Zero-point energy of ¹¹B³⁵Cl from local energies

The ¹Σ⁺ state of ¹¹B³⁵Cl, not rotating, is modelled in cm⁻¹ on the whole line by

H = −5.154 d²/dx² + V, V = 34270y² − 2800y³ + 4100y⁴, y = 1 − e⁻ˣ < 1.

Here x = 1.6(r − 1.725) for a bond length r in Å, and the reduced mass 8.3732 u gives the kinetic coefficient K = 5.154. V was fitted to CCSD(T)/def2-TZVPP energies from 1.49 to 2.15 Å (rms error 8 cm⁻¹ about its unrounded minimum) and made to keep a single well outside that range; the rounded numbers define H.

Enclose the lowest eigenvalue E₀, and test the spectroscopic formulas for ¹¹B³⁵Cl against it. All claims are about this model, not about experiment.

Bounds, including any figure marked "at least", are rounded outwards (lower ones down, upper ones up). Slacks and percentages come from the printed numbers.

Expanding, V = 34270(x² − 1.082x³ + 0.8255x⁴ + …). Perturbation theory then gives levels Y₀₀ + ωₑ(v + ½) − ωₑxₑ(v + ½)², with ωₑ = 2√(5.154·34270) = 840.54168, ωₑxₑ = 4.92524 and Dunham's constant Y₀₀ = 0.27634.

A Morse curve D(y − η)² has levels (2v + 1)√(KD)(1 − η) − K(v + ½)². With D = 33792 and η = 0, V minus that curve is about 478y² − 2800y³ + 4100y⁴, which is at least −0.01 (lowest at y = 0.341). So

E₀ ≥ √(5.154·33792) − 5.154/4 − 0.01 ≥ 416.03.

For A = d/dx + W(y), H = K A†A + U with U = V − KW² + K(1 − y)dW/dy, so E₀ ≥ min U. A linear W repeats the Morse comparison. A term wy² in W would cancel the −2800y³ at w ≈ −3.33, and keeps U bounded below for |w| < √(4100/5.154) = 28.2. Take

W = −0.5407 + 81.62y − 3.32y²,
U ≈ 419.163 + 0.01994y − 49.32y² − 6.755y³ + 4043y⁴.

U has minima 419.014 at y = −0.078 and 419.011 at y = 0.079, so E₀ ≥ 419.01. That removes 91% of the Morse bound's slack. It is still 0.30 under the best upper bound below, 419.3123477. In an uncertified grid solution the discarded K⟨A†A⟩ accounts for 0.00060 cm⁻¹, and the rest is the mean of U above the bound.

From above, take φ = exp(−81.14x − 81.7e⁻ˣ). Integrating by parts, 163.4⟨yⁿ⁺¹⟩ = (1.12 − n)⟨yⁿ⟩ + n⟨yⁿ⁻¹⟩, so ⟨y⟩ = 0.006854, ⟨y²⟩ = 0.0061249848, ⟨y³⟩ = 5.0910×10⁻⁵ and ⟨y⁴⟩ = 0.00011187. The kinetic energy is 5.154·81.14/2, and

E₀ ≤ ⟨H⟩ ≈ 209.09778 + 209.90323 − 0.14255 + 0.45866, at most 419.3172.

The local energy Hφ/φ ≈ 419.466 + 50.53y − 132.4y² − 2800y³ + 4100y⁴ has variance σ² = 13.167. Also V ≥ 33900(y − 0.0006)² − 1, which puts E₁ above 1240. Temple's inequality, E₀ ≥ ⟨H⟩ − σ²/(E₁ − ⟨H⟩), then lowers ⟨H⟩ by 13.167/(1240 − 419.3172) ≈ 0.01604, to E₀ ≥ 419.3010.

Now multiply φ by a polynomial F(y). Any positive ψ gives Barta's bound E₀ ≥ min Hψ/ψ, which is the factorization with W = −ψ′/ψ; a linear program chooses F for it. Temple's bound uses the F of lowest energy (Ritz's). Each slack is the distance below 419.3123477, relative to the anharmonic shift |E₀ − ωₑ/2| = 0.958.

degree ≤ | Barta | slack | Temple | slack | Ritz (upper) | time
0 | 315.70 | 10800% | 419.3010 | 1.2% | 419.3172 | 200 ms
2 | 413.51 | 606% | 419.301 | 1.2% | 419.3170 | 400 ms
4 | 419.08 | 24% | 419.3123428 | 0.00051% | 419.3123486 | 500 ms
6 | 419.3111 | 0.13% | 419.3123476 | 1.0×10⁻⁵% | 419.3123477 | 700 ms
8 | 419.31223 | 0.012% | 419.3123476 | 1.0×10⁻⁵% | 419.3123477 | 1.0 s

Barta's certificate for degree ≤ 4 is F = 1 − 0.0195y + 0.028y² + 1.12y³ + 0.54y⁴. Its local energy dips to 3194 at y = −1.382, 419.082 at y = −0.076 and 419.088 at y = 0.076, while φ has an rms width of 0.078 in y. Sturm's theorem shows that neither F nor (H − 419.08)(Fφ)/φ has a root with y ≤ 1.

Barta's bound passes Temple's for φ alone at degree 6. For ¹¹B³⁵Cl the best enclosure is 419.3123476 ≤ E₀ ≤ 419.3123477 cm⁻¹. Hence ωₑ/2 = 420.271 is too high by at least 0.95, ωₑ/2 − ωₑxₑ/4 = 419.040 is too low by at least 0.27 and ωₑ/2 − ωₑxₑ/4 + Y₀₀ = 419.31587 is too high by at least 0.0035.

Gaps and ratios use the printed bounds unless stated. Intermediate decimals and uncertified values are each rounded from full precision. The final lower bound is the table's at degree 6, and the worked certificates are lower rungs.